Weighted clusters for the SU(3) Heisenberg model on the pendant-spin hyperkagome lattice, J = (1, 1)

SU(3) spins, each with three colours, sit on the infinite hyperkagome lattice with one extra site hanging from every site. Its 3D cell has twelve sites (A1 to A6, B1 to B6), and A4(0,1,0) is A4 shifted by (0,1,0) cells. Each cell's 18 bonds form two symmetry classes:
class 1, J₁ = 1: A1–A2, A1–A3, A1–A4, A1–A5, A2–A4(0,1,0), A2–A5, A2–A6(0,1,0), A3–A4, A3–A5(0,0,1), A3–A6(−1,0,0), A4–A6, A5–A6(−1,0,−1) (making a connected net)
class 2, J₂ = 1: A1–B1, A2–B3, A3–B5, A4–B4, A5–B2, A6–B6 (to the pendant sites, making dimers)
H = Σ J Pᵢⱼ counts each bond once. Pᵢⱼ swaps two sites' colours. Bound the ground-state energy per site, e.

Bounds are rounded outwards (lower ones down, upper ones up). Unless stated otherwise, gaps and percentages come from the printed numbers.

Let p₁, p₂ be the means of ⟨P⟩ over each class. Then e = p₁ + 0.5 p₂. The contents of Young diagrams with at most three rows show p₂ ≥ −1 on a bond and 4p₁ + p₂ ≥ −2 on a five-arm star (A1, A2, A3, A4, A5, B1). Multiplying by 0.25 and 0.25 and summing gives e ≥ −0.7500.

Any state bounds e from above. These repeat a unit along the given cell vectors, perhaps with commuting or disjoint gates on top, so that interval arithmetic can evaluate them on the infinite lattice.
optimized unit | repeated by | e ≤
twelve unentangled spins | (1,0,0) (0,1,0) (0,0,1) | 10⁻⁶
four 6-site clusters | (1,1,0) (1,0,1) (0,1,1) | −0.4006
four 6-site clusters joined by four 3-site gates | (1,1,0) (1,0,1) (0,1,1) | −0.4391

For Anderson's cluster bound, spread one cell's total couplings, 12 for p₁ and 6 for p₂, over the matching terms in a cluster, to make an operator W. Averaged over its symmetry copies, ⟨W⟩ = 12e in the ground state, so e ≥ λ/12 for its lowest eigenvalue λ. The weights can be tuned, and other terms added with weights that cancel over equivalent places, since neither changes that average. These are five of 31 clusters tried with tuned weights, each the best trade-off of bound and simplicity in its size range, except II, picked as a weaker contrast:
I, A1 with four of its five neighbours: A1, A2, A5, A3, B1
II, a class-1 triangle with three of its nine neighbours: A1, A2, A5, B1, B2, B3
III, A1 with its five neighbours and one further site: A1, A2, A5, A3, A4, B1, B2
IV, a class-1 bond with its seven neighbours: A1, A2, A5, A3, A6(0,1,0), A4, A4(0,1,0), B1, B3
V, a class-1 bond with its seven neighbours and two further sites: A1, A2, A5, A3, A6(0,1,0), A4, A4(0,1,0), B1, B3, B5, B6(0,1,0)

The table has certified lower bounds on e, with the number of free weights in brackets. The gap is from a row's best bound to the best trial state's energy, relative to 0.9391, that state's depth below the infinite-temperature energy 0.5.
cluster | sites | bonds by class | equal weights | tuned weights | added pair terms | added three-site terms | gap | seconds
I | 5 | 4+1 | −0.9331 | −0.7886 (3) | −0.7653 (5) | −0.7634 (7) | 35% | 0.2
II | 6 | 3+3 | −0.9343 | none free | none free | none free | 53% | 0.1
III | 7 | 6+2 | −0.8904 | −0.6597 (6) | −0.6300 (13) | −0.6211 (29) | 19% | 0.7
IV | 9 | 9+2 | −0.8265 | −0.6379 (4) | −0.6178 (9) | −0.6126 (21) | 18% | 2
V | 11 | 9+4 | −0.7944 | −0.6264 (5) | −0.6077 (15) | not run | 18% | 13
On V, tuned weights close 47% of the gap from −0.7944 and added pair terms 5.3%. The 5 sites of I beat the 6 of II by 0.1709.

Number the sites of V from 1 to 11. Each row's terms share its weight evenly.
for | terms | equal weight | mean in a ground state of that W | tuned weight
p₁ | 1–2 | 4/3 | −0.051 | 3.6
p₁ | 1–3, 2–3 | 8/3 | −0.589 | 2.3
p₁ | 1–4, 2–5 | 8/3 | −0.069 | 3.2
p₁ | 1–6, 2–7 | 8/3 | −0.351 | 2.3
p₁ | 4–6, 5–7 | 8/3 | −0.950 | 0.6
p₂ | 1–8, 2–9 | 3 | −0.605 | 5.2
p₂ | 4–10, 5–11 | 3 | −0.809 | 0.8
Equal weights let p₁ be −0.950 on 4–6 but −0.051 on the equivalent 1–2. Tuning gives these two terms the weights 0.30 and 3.6, and both means become −0.282 in a mixture of the tuned W's lowest states. For the Young diagrams [5,3,3], [4,4,3], [5,4,2], [6,3,2], [7,2,2], W's lowest levels are −7.5189, −7.5176, −7.4710, −7.4696, −7.4592, and no other sector goes below the least of them. With these rounded weights, interval Cholesky factorization proves W ≥ −7.5190, so e ≥ −0.6266. The table's −0.6264 comes from a separate certificate, with the weights tuned to seven decimals.

That optimum still tells apart operators that the lattice makes equivalent. Added terms equalize the sets (a), (b) and (c) in turn, each the best of up to four tried, using seven of the ten further free weights.
set | added terms | mean just before its turn | weight
(a) | P on 1–9, 2–8 | 0.575 | 0.326
(a) | P on 1–10, 2–11 | 0.587 | 0.488
(a) | P on 3–8, 3–9 | −0.082 | −0.071
(a) | P on 4–8, 5–9 | 0.196 | −0.527
(a) | P on 6–8, 7–9 | 0.041 | −0.458
(a) | P on 6–10, 7–11 | −0.101 | 0.242
(b) | P on 8–9 | 0.446 | 0.044
(b) | P on 8–10, 9–11 | 0.328 | −0.044
(c) | P on 1–5, 2–4 | 0.494 | −0.035
(c) | P on 3–6, 3–7 | 0.616 | 0.035
The seven earlier weights are now 3.104, 2.882, 3.062, 2.707, 0.245, 5.595, 0.405. With this rounding, W ≥ −7.2949, so e ≥ −0.6080, a gain of 0.0186. With unrounded weights, the three steps bring 98%, 1% and 1% of the gain. The table's −0.6077 comes from a separate certificate, with all 15 free weights tuned to seven decimals.

The best lower bound is the table's entry for V with added pair terms, whose certificate isn't printed. So −0.6077 ≤ e ≤ −0.4391, which is 0.4391 to 0.6077 below the unentangled state's 0.
uncertified mean | optimum of cluster V | best trial state | difference × coefficient in e
p₁ | −0.2947 | −0.1238 | 0.1709
p₂ | −0.6259 | −0.6308 | −0.0025
The last column adds up to 0.1684, which differs from cluster V's gap of 0.1686 owing to rounding.

Retuning cluster IV, without added terms, at other values of J₂ gives these bounds, beside its uncertified means:
J₂ | e ≥ | p₁ | p₂
0.25 | −0.4775 | −0.48 | 0.02
0.5 | −0.4971 | −0.40 | −0.37
0.75 | −0.5564 | −0.34 | −0.57
1.25 | −0.7364 | −0.21 | −0.84
1.5 | −0.8444 | −0.18 | −0.89
2 | −1.0721 | −0.14 | −0.93
Used as a trial state at another J₂, the original ground state has energy e + (0.5 p₂)(J₂ − 1), which can't be below that row's bound. Since e ≤ −0.4391, J₂ = 0.25 gives p₂ ≤ (−0.4775 + 0.4391)/(−0.375) ≤ 0.103.